Pairing of 18 active neutrons in orbits of a spherical Nilsson potential: quasi-spin bounds

Above a frozen core, the model keeps six levels (0g9/2, 1d5/2, 0g7/2, 2s1/2, 1d3/2, 0h11/2) at ε = 0, 3.3, 4.3, 5.3, 5.7, 6.8 MeV, with room for 5, 3, 4, 1, 2, 6 time-reversed pairs. Of the 18 neutrons, one in 1d5/2 and one in 1d3/2 stay unpaired (seniority 2), and their fixed energy 9 is left out. With p_j pairs in level j, and S₊ = Σ S_j₊ creating a pair in any state,
H = 6.6 p₂ + 8.6 p₃ + 10.6 p₄ + 11.4 p₅ + 13.6 p₆ − G S₊S₋, G = 1 MeV.
Bound the lowest energy E in this sector.

Bounds are rounded outwards (lower ones down, upper ones up), and the terms that go into them to the safe side. Gaps come from the printed numbers, unless stated otherwise.

Blocking leaves Ω = 5, 2, 4, 1, 1, 6 places for 8 pairs. The levels are quasi-spins 5/2, 1, 2, 1/2, 1/2, 3, with S_j₊S_j₋ = p_j(Ω_j − p_j + 1). The Fermi sea p = (5, 2, 1, 0, 0, 0) gives E ≤ 21.8 − 1·(5·1 + 2·1 + 1·4) = 10.8. The total quasi-spin is ≤ 19/2, so its Casimir gives S₊S₋ ≤ 8·12 = 96 and E ≥ 21.8 − 1·96 = −74.2. The state φ that attains 96 fills each level to 8/19, and has energy (8/19)·151.2 − 96 ≤ −32.3.

Pair vibrations (RPA). Close the lowest level, with five pairs and energy 0. Let b = S_j₋/√Ω_j above and S_j₊/√Ω_j below. Then b†b is at most the number of excitations and [b, b†] ≤ 1, so Bogoliubov's sum of squares for true bosons, if stable, still bounds H from below. Give the bosons the coupling 0.24, and bound the other 0.76 of G by the Casimir. The modes solve
5/z + 2/(6.6 − z) + 4/(8.6 − z) + 1/(10.6 − z) + 1/(11.4 − z) + 6/(13.6 − z) = 1/0.24.
At z = 4.74 the left side is at most 1.0549 + 1.0753 + 1.0363 + 0.1707 + 0.1502 + 0.6773 < 1/0.24, so this chemical potential is stable, and the root below that is ≤ 2.13. Its shift from the closed level gives the zero-point energy, and the three extra pairs count at the chemical potential, so E ≥ 0 + 3·4.74 − (2.13 − 0) − 0.76·96 ≥ −60.9.

Schur complement. The state φ draws 8 of 19 places without replacement, so its energy variance is (8·11/18)·[1735.04/19 − (151.2/19)²] ≤ 136.84. Orthogonal to φ the quasi-spin is ≤ 17/2, so S₊S₋ ≤ 7·11 and H ≥ 21.8 − 1·77 = −55.2. With φ's energy rounded down, the lower root of (−32.34 − E)(−55.2 − E) = 136.84 gives E ≥ −60.2.

Barta. No off-diagonal element of H is positive, so E is at least the least local energy Hψ/ψ of any ψ > 0. With the amplitude Π x_j^p_j on each placement of the 8 pairs, Hψ/ψ = Σ 2ε_j p_j − G[8 + (Σ p_j/x_j)(Σ (Ω_j − p_j) x_j)]. For x = 1, 0.7, 0.62, 0.57, 0.55, 0.5, the five lowest of the 275 fillings p and the highest are
(5, 2, 1, 0, 0, 0): 21.8 − 1·(8 + 9.471·5.98) ≥ −42.84
(5, 1, 2, 0, 0, 0): 23.8 − 1·(8 + 9.655·6.06) ≥ −42.71
(0, 0, 0, 1, 1, 6): 103.6 − 1·(8 + 15.573·8.88) ≥ −42.69
(0, 0, 1, 0, 1, 6): 101.6 − 1·(8 + 15.4311·8.83) ≥ −42.66
(5, 0, 3, 0, 0, 0): 25.8 − 1·(8 + 9.83871·6.14) ≥ −42.61
(3, 0, 0, 0, 0, 5): 68 − 1·(8 + 13·7.5) ≥ −37.50
So E ≥ −42.84.

Two-level pieces. Write H as a sum of five pieces, each with one step of the spectrum and a share of G, so that E is at least the sum of their minima. With q pairs above level k, a piece is tridiagonal in q, for two quasi-spins that Perron–Frobenius makes maximal.
k | piece | quasi-spins | q | lowest ≥
1 | 6.6 q − 0.47 S₊S₋ | 5/2, 7 | 3 to 8 | −10.96
2 | 2 q − 0.16 S₊S₋ | 7/2, 6 | 1 to 8 | −6.79
3 | 2 q − 0.16 S₊S₋ | 11/2, 4 | 0 to 8 | −10.16
4 | 0.8 q − 0.06 S₊S₋ | 6, 7/2 | 0 to 7 | −4.01
5 | 2.2 q − 0.15 S₊S₋ | 13/2, 3 | 0 to 6 | −10.50
Piece 1 has diagonal (0.53, 1.96, 5.27, 10.46, 17.53, 26.48) and off-diagonal −0.47·(√220, 20, √486, √448, √280). Shifted by 10.96, its pivots are 11.5, 8.69, 6.06, 3.71, 1.83, 3.6 > 0.
Piece 2 has diagonal (−1.04, −1.44, −1.2, −0.32, 1.2, 3.36, 6.16, 9.6) and off-diagonal −0.16·(√154, √360, √540, √640, √630, √504, √280). Shifted by 6.79, its pivots are 5.75, 4.66, 3.61, 2.65, 1.80, 1.17, 1.91, 13 > 0.
Piece 5 has diagonal (−7.2, −6.05, −4.3, −1.95, 1, 4.55, 8.7) and off-diagonal −0.15·(√288, √490, 24, √540, 20, √198). Shifted by 10.50, its pivots are 3.30, 2.49, 1.77, 1.21, 1.46, 8.90, 19 > 0.
Summing all five, E ≥ −42.42.

The projected BCS state (S₁₊ + 0.7 S₂₊ + 0.62 S₃₊ + 0.56 S₄₊ + 0.54 S₅₊ + 0.48 S₆₊)⁸|blocked⟩/8! has a squared norm of about 164, the t⁸ coefficient of (1 + t)⁵ (1 + 0.49 t)² (1 + 0.3844 t)⁴ (1 + 0.3136 t) (1 + 0.2916 t) (1 + 0.2304 t)⁶. It has ⟨p⟩ ≈ 3.20, 0.912, 1.57, 0.343, 0.326, 1.64 and, from unrounded values, Σ 2ε_j⟨p_j⟩ ≤ 49.2325 and ⟨S₊S₋⟩ ≥ 88.8116, so E ≤ 49.2325 − 1·88.8116 ≤ −39.579. Barta's least and greatest local energies Hψ/ψ for a converged ψ > 0 (275 components, 20 ms) give −39.588 ≤ E ≤ −39.587, with ⟨p⟩ ≈ 3.20, 0.905, 1.58, 0.342, 0.323, 1.64. That upper bound is a gain of 50.387 MeV on the sea, of which this projected state misses 0.016%.

The column G = 1 gives the gap from each lower bound above to −39.587, as a share of that gain. The other two use their own gains, and retuned, unrounded bounds.
method | G = 0.25 | G = 1 | G = 4 | time
Casimir | 608% | 69% | 13% | <1 ms
bosons | 163% | 42% | 8.9% | 0.2 s
Schur | 563% | 41% | 0.60% | <1 ms
Barta | 94% | 6.5% | 0.28% | 40 ms
two-level pieces | 144% | 5.6% | 0.24% | 90 ms